A local average in the hard-core lattice gas on the dual bow-tie lattice with two types of bond

The infinite dual bow-tie lattice has sites A, B and C in each cell (x,y). With a bare letter meaning cell 0, the bonds of type 1 are the translates of A–B, A–C(0,−1) and B–C; those of type 2 are the translates of A–B(1,0) and B–C(−1,0). Each site holds n = 0 or 1 particles. The Boltzmann weight has a factor (1 − nᵢnⱼ) for each bond of type 1 and (3/5)^(nᵢnⱼ) for each bond of type 2. Bound ⟨nᵢ⟩ on site A, averaged over the lattice's symmetries, in any periodic Gibbs state.

Bounds are rounded outwards (lower ones down, upper ones up), and the gaps between them come from the printed numbers.

Averaging over lattice symmetries keeps a state Gibbs. In a Gibbs state any finite set of free sites has Boltzmann probabilities given its boundary (the Dobrushin–Lanford–Ruelle equations), but the boundary's distribution is unknown. So any quantity's average lies between its least and greatest conditional mean, and terms that average to zero by symmetry may be added to it first. The tables give these conditional means, with one boundary state for each distinct row of means, and in each ⟨X⟩ is the wanted average. Boundary states that break an exclusion, or leave the free sites no allowed state, cannot occur and are left out.

Let site 0 = A be free, with the boundary 1 = B, 2 = C(0,−1), 3 = B(1,0). Take X = n₀ and Y = n₂. By symmetry ⟨X⟩ = ⟨Y⟩.
boundary | odds 0:1 | X | Y | X − (X − Y) | X − (1/3)(X − Y)
000 | 1:1 | 1/2 | 0 | 0 | 1/3
001 | 5:3 | 3/8 | 0 | 0 | 0.250
010 | 1:0 | 0 | 1 | 1.000 | 1/3
100 | 1:0 | 0 | 0 | 0 | 0
X − (X − Y) is least at 000, 001 and 100, so ⟨X⟩ ≥ 0. X − (1/3)(X − Y) is greatest at 000 and 010, so ⟨X⟩ ≤ 1/3.

Let sites 0 = A and 1 = B be free, with the boundary 2 = C(0,−1), 3 = B(1,0), 4 = C, 5 = A(−1,0), 6 = C(−1,0). Take X = n₀, Y = n₂, V = n₀n₃ and W = (n₁n₅ + n₁n₆ + n₃n₄)/3. By symmetry ⟨X⟩ = ⟨Y⟩ and ⟨V⟩ = ⟨W⟩.
boundary | odds 00:01:10 | X | Y | V | W | X − (12/37)(X − Y) + (3/10)(V − W) | X − (1/3)(X − Y)
00000 | 1:1:1 | 1/3 | 0 | 0 | 0 | 0.225 | 0.222
00001 | 5:3:5 | 5/13 | 0 | 0 | 1/13 | 0.237 | 0.256
00011 | 25:9:25 | 25/59 | 0 | 0 | 6/59 | 0.256 | 0.282
00100 | 1:0:1 | 1/2 | 0 | 0 | 0 | 0.338 | 1/3
01000 | 5:5:3 | 3/13 | 0 | 3/13 | 0 | 0.225 | 0.154
01001 | 5:3:3 | 3/11 | 0 | 3/11 | 1/11 | 0.239 | 0.182
01011 | 25:9:15 | 15/49 | 0 | 15/49 | 6/49 | 0.262 | 0.204
01100 | 5:0:3 | 3/8 | 0 | 3/8 | 1/3 | 0.266 | 0.250
10000 | 1:1:0 | 0 | 1 | 0 | 0 | 0.324 | 1/3
10001 | 5:3:0 | 0 | 1 | 0 | 1/8 | 0.287 | 1/3
10011 | 25:9:0 | 0 | 1 | 0 | 3/17 | 0.271 | 1/3
11100 | 1:0:0 | 0 | 1 | 0 | 1/3 | 83/370 | 1/3
X − (12/37)(X − Y) + (3/10)(V − W) is least at 11100, so ⟨X⟩ ≥ 83/370. X − (1/3)(X − Y) is greatest at 00100, 10000 and three other rows, so ⟨X⟩ ≤ 1/3.

Let sites 0 = A, 1 = B and 2 = C be free, with the boundary 3 = C(0,−1), 4 = B(1,0), 5 = A(−1,0), 6 = C(−1,0), 7 = A(0,1). Take X = (n₀ + n₂)/2, Y = (n₃ + n₇)/2, V = (n₀n₄ + n₂n₄)/2 and W = (n₁n₅ + n₁n₆)/2. By symmetry ⟨X⟩ = ⟨Y⟩ and ⟨V⟩ = ⟨W⟩.
boundary | odds 000:001:010:100:101 | X | Y | V | W | X − (9/26)(X − Y) + (6/19)(V − W) | X − (8/27)(X − Y) + (7/22)(V − W)
00000 | 1:1:1:1:1 | 2/5 | 0 | 0 | 0 | 0.262 | 0.281
00001 | 1:0:1:1:0 | 1/6 | 1/2 | 0 | 0 | 0.282 | 0.265
00010 | 5:5:3:5:5 | 10/23 | 0 | 0 | 3/46 | 0.264 | 0.285
00011 | 5:0:3:5:0 | 5/26 | 1/2 | 0 | 3/26 | 0.262 | 0.247
00110 | 25:25:9:25:25 | 50/109 | 0 | 0 | 9/109 | 0.274 | 0.2965
00111 | 25:0:9:25:0 | 25/118 | 1/2 | 0 | 9/59 | 0.263 | 0.249
01000 | 25:15:25:15:9 | 24/89 | 0 | 24/89 | 0 | 0.26147 | 0.276
01001 | 5:0:5:3:0 | 3/26 | 1/2 | 3/26 | 0 | 0.285 | 0.266
01010 | 25:15:15:15:9 | 24/79 | 0 | 24/79 | 15/158 | 0.265 | 0.280
01011 | 5:0:3:3:0 | 3/22 | 1/2 | 3/22 | 3/22 | 0.262 | 0.244
01110 | 25:15:9:15:9 | 24/73 | 0 | 24/73 | 9/73 | 0.280 | 0.29673
01111 | 25:0:9:15:0 | 15/98 | 1/2 | 15/98 | 9/49 | 0.263 | 0.246
10001 | 1:0:1:0:0 | 0 | 1 | 0 | 0 | 0.346 | 0.296
10011 | 5:0:3:0:0 | 0 | 1 | 0 | 3/16 | 0.287 | 0.237
10111 | 25:0:9:0:0 | 0 | 1 | 0 | 9/34 | 0.263 | 0.212
X − (9/26)(X − Y) + (6/19)(V − W) is least at 01000, so ⟨X⟩ ≥ 0.2614. X − (8/27)(X − Y) + (7/22)(V − W) is greatest at 01110, so ⟨X⟩ ≤ 0.2968.

Using every such identity gives a linear program for the boundary states' probabilities. Each row below adds one set of free sites, which replaces any that it contains. Gaps are relative to |⟨nᵢ⟩|, which is 0.272 at the last row's midpoint.
region added | unknowns | ⟨nᵢ⟩ ≥ | ⟨nᵢ⟩ ≤ | gap | time
each single site | 18 | 0.199 | 0.334 | 50% | 0.02 s
C(0,−1), A | 20 | 0.199 | 0.301 | 38% | 0.01 s
A, B | 42 | 0.249 | 0.283 | 13% | 0.02 s
A, B(1,0) | 66 | 0.249 | 0.283 | 13% | 0.04 s
A, B, C | 54 | 0.261 | 0.283 | 8.1% | 0.04 s
A, C, B(1,0) | 50 | 0.261 | 0.283 | 8.1% | 0.03 s
A, B, C, A(0,1) | 84 | 0.2689 | 0.2748 | 2.2% | 0.04 s
A, C, A(1,0), B(1,0), C(1,0) | 104 | 0.2691 | 0.2748 | 2.1% | 0.03 s
A, C, A(1,0), B(1,0), C(1,0), A(0,1) | 160 | 0.2694 | 0.2740 | 1.7% | 0.06 s
A, C, A(1,0), B(1,0), C(1,0), A(0,1), A(1,1) | 128 | 0.2697 | 0.2740 | 1.6% | 0.04 s

In row 10, the range is [0.1304, 0.4311] from one region and its own symmetries alone, [0.2637, 0.2780] with identities between single sites and [0.2696, 0.2740] with those between pairs. The largest shifts, in total variation, that each neighbour alone can cause in a site's distribution sum to as much as 2×1/2 + 2×1/8 = 1.25, so Dobrushin's criterion does not apply. With the weight (3/5)^(nᵢnⱼ) changed to w^(nᵢnⱼ), row 10 gives [0.2669, 0.2733] at w = 1/4, [0.2680, 0.2733] at w = 2/5, [0.2708, 0.2750] at w = 3/4 and [0.2714, 0.2758] at w = 5/6.